Density-matrix bounds for HNO and SeH at infinite separation

A is triplet nitroxyl (HNO). The model geometry, chosen for the triplet, is Cs, with these bond lengths in Å: N–O 1.21; N–H 1.03. Angle: H–N–O 120°. H_A is its Coulomb Hamiltonian in the natural orbitals of a ³A″ CASSCF(4,4)/cc-pVDZ solution (Cs labels), with 6 inner orbitals (5 a′, 1 a″) kept full. It is counted from the determinant with occupations |2110⟩, at −129.7874 hartree.
1 (a′): σ(N–O); O 2p 55%, N 2p 38%
2 (a′): in-plane π*(N–O); O 2p 68%, N 2p 20%
3 (a″): π*(N–O); N 2p 75%, O 2p 24%
4 (a′): σ*(N–O); N 2p 35%, O 2p 30%, N 2s 17%

B is SeH. The bond length is set to 1.47 Å. H_B is its Coulomb Hamiltonian in the natural orbitals of a ²B₁ CASSCF(7,5)/cc-pVTZ solution (C2v labels), with 14 inner orbitals (7 a₁, 1 a₂, 3 b₁, 3 b₂) kept full. It is counted from the determinant with occupations |22210⟩, at −2400.4495 hartree.
5 (b₂): Se 4pπ
6 (a₁): Se 4sσ
7 (a₁): σ; Se 4p 56%, H 1s 42%
8 (b₁): Se 4pπ
9 (a₁): σ*; H 1s 48%, Se 4p 41%

E is the lowest energy, in millihartree (mEh), of H = H_A + H_B with 11 electrons, in any spin and shared in any way between these fixed orbitals. This finite model is defined by its integrals in double precision, and its lower bounds say nothing about the continuum. Does a lower bound for the whole equal the sum of those for the parts?

Energy bounds are rounded outwards (lower ones down, upper ones up). The gaps and percentages that follow come from the printed numbers, and are rounded up where marked ≤.

⟨H⟩ is linear in the one- and two-electron density matrices (the moments), so its minimum under conditions that every state obeys is a lower bound, here certified in interval arithmetic. The minimizing moments are called the optimum. With annihilators a, occupations n = a†a and their total N, ⟨Y†Y⟩ ≥ 0 for any linear combination Y of monomials aa (D), a†a† (Q) or a†a (G). For aaa (T1) or a†aa (T2), the three-electron terms cancel in ⟨Y†Y + YY†⟩ ≥ 0. T2′ is ⟨Y†Y + CC†⟩ ≥ 0, where C is of type a†aa and Y adds single annihilators to it.

With 4 electrons, A's lowest triplet has the leading weights |2110⟩ 0.9918, |0112⟩ 0.0075, |0211⟩ 0.0004, |1111⟩ 0.0003. With 7 electrons, B's lowest doublet has the leading weights |22210⟩ 0.983, |22012⟩ 0.014, |21211⟩ 0.0016, |22111⟩ 0.00074. H conserves N_A, the number of electrons on A, so each part can be bounded alone at each charge, by DQG from below and full CI from above.
N_A | charges | spins of the trial states | E_A in | E_B in | sum in
2 | HNO²⁺ + SeH²⁻ | 0, 1/2 | [1347.6, 1347.7] | [690.9, 691.0] | [2038.5, 2038.7]
3 | HNO⁺ + SeH⁻ | 1/2, 0 | [389.1, 389.9] | [−15.1, −15.0] | [374.0, 374.9]
4 | HNO + SeH | 1, 1/2 | [−21.371, −20.377] | [−21.177, −19.586] | [−42.548, −39.963]
5 | HNO⁻ + SeH⁺ | 1/2, 1 | [98.9, 99.8] | [339.6, 343.3] | [438.5, 443.1]
6 | HNO²⁻ + SeH²⁺ | 0, 1/2 | [760.1, 760.2] | [1120.0, 1126.5] | [1880.1, 1886.7]
By the same method, the other splits lie above 5131. So −42.548 ≤ E ≤ −39.963, and this model's lowest split is HNO + SeH. T1 and T2′ on each part raise the lower bound to −39.965. The trial energy of HNO⁺ + SeH⁻ is 414.863 mEh higher. This transfer energy is not the real species', since the orbitals were optimized for HNO + SeH, and favour those charges. The correlation energy, −E, is thus 39.963 mEh.

Now bound all 9 orbitals together, with spin-averaged moments and only ⟨X(N − 11)⟩ = 0 for X = 1 or a†a. The integer cuts are ⟨(N_A − j)(N_A − j − 1)⟩ ≥ 0 for whole j, which hold since no integer lies between j and j + 1. Gaps are to the numerically exact trial energy, −39.963. The last four columns are rounded, uncertified moments of each optimum.
conditions | E ≥ | gap over correlation energy | seconds | ⟨N_A⟩ | its variance | ⟨H_A⟩ | ⟨H_B⟩
DQ | −2634 | 6491% | 0.04 | 4.460 | −8.509 | −1647.1 | −986.6
DQ, and variance ≥ 0 | −190.1 | 376% | 0.09 | 4.000 | 0.000 | −124.7 | −65.3
DQG | −42.89 | 7.3% | 0.2 | 4.003 | 0.000 | −21.7 | −21.1
DQG+T1 | −40.927 | 2.4% | 0.3 | 4.000 | 0.000 | −20.5 | −20.4
DQG, plus T1 and T2′ on each part | −39.964 | ≤ 0.0026% | 0.4 | 4.000 | 0.000 | −20.4 | −19.6
DQG+T1+T2′ | −39.964 | ≤ 0.0026% | 2.0 | 4.000 | 0.000 | −20.4 | −19.6
DQG and integer cuts | −42.81 | 7.1% | 0.2 | 4.000 | 0.000 | −21.4 | −21.4
DQG+T1+T2′ and integer cuts | −39.964 | ≤ 0.0026% | 2.4 | 4.000 | 0.000 | −20.4 | −19.6

DQ allows a negative variance, which G forbids with Y = N_A − 4.460. Variance ≥ 0 alone brings 94% of G's gain. DQG on the whole is 0.342 mEh (0.86% of the correlation energy) below DQG on the parts. Its occupations are 1.98, 1.01, 1.00, 0.02, 2.00, 2.00, 1.97, 1.00, 0.03, against 1.98, 1.00, 1.00, 0.02, 2.00, 2.00, 1.97, 1.00, 0.03 in Ψ, the product of the two trial states, each averaged over its spin. The line through A's lower bounds at 4 and 5 electrons passes under those at every other charge, shown or not, so H_A ≥ −21.371 + 120.271(N_A − 4). At ⟨N_A⟩ − 4 = 0.0028 that asks for −21.1, and the optimum's −21.7 breaks it. The line through B's lower bounds at 6 and 7 electrons passes under those at every other charge, shown or not, so H_B ≥ 339.6 − 360.777(N_B − 6). At ⟨N_B⟩ − 6 = 0.9972 that asks for −20.2, and the optimum's −21.1 breaks it.

The DQG optimum violates T1 within one part, for example on orbitals 1 [A: σ(N–O)], 3 [A: π*(N–O)] and 4 [A: σ*(N–O)]. For Y = a₄↑a₃↓a₁↑ (braces are anticommutators), {Y†, Y} = n₁↑n₃↓n₄↑ + (1−n₁↑)(1−n₃↓)(1−n₄↑) = 1 − n₁↑ − n₃↓ − n₄↑ + n₁↑n₃↓ + n₁↑n₄↑ + n₃↓n₄↑ has the rounded mean 0.000 in Ψ, but −0.003 in that optimum. Adding this inequality gives E ≥ −42.62, closing 9.2% of the gap.

The DQG optimum violates T2 within one part, for example on orbitals 7 [B: σ] and 8 [B: Se 4pπ]. For Y = a†₇↓a₈↓a₇↑, {Y†, Y} = n₇↑(1−n₇↓)n₈↓ + (1−n₇↑)n₇↓(1−n₈↓) = n₇↓ − n₇↑n₇↓ + n₇↑n₈↓ − n₇↓n₈↓ has the mean 0.001 in Ψ, but −0.003 in that optimum. Adding this inequality gives E ≥ −42.81, closing 2.7% of the gap.

With the integer cuts, the DQG optimum violates T1 within one part, for example on orbitals 1 [A: σ(N–O)], 2 [A: in-plane π*(N–O)] and 4 [A: σ*(N–O)]. For Y = a₄↑a₂↓a₁↑, {Y†, Y} = n₁↑n₂↓n₄↑ + (1−n₁↑)(1−n₂↓)(1−n₄↑) = 1 − n₁↑ − n₂↓ − n₄↑ + n₁↑n₂↓ + n₁↑n₄↑ + n₂↓n₄↑ has the rounded mean 0.000 in Ψ, but −0.002 in that optimum. Adding this inequality gives E ≥ −42.53, closing 9.8% of the gap.

With the integer cuts, the DQG optimum violates T2 within one part, for example on orbitals 7 [B: σ] and 8 [B: Se 4pπ]. For Y = a†₇↓a₈↓a₇↑, {Y†, Y} = n₇↑(1−n₇↓)n₈↓ + (1−n₇↑)n₇↓(1−n₈↓) = n₇↓ − n₇↑n₇↓ + n₇↑n₈↓ − n₇↓n₈↓ has the mean 0.001 in Ψ, but −0.003 in that optimum. Adding this inequality gives E ≥ −42.75, closing 2.1% of the gap. Some tries that closed less are left out.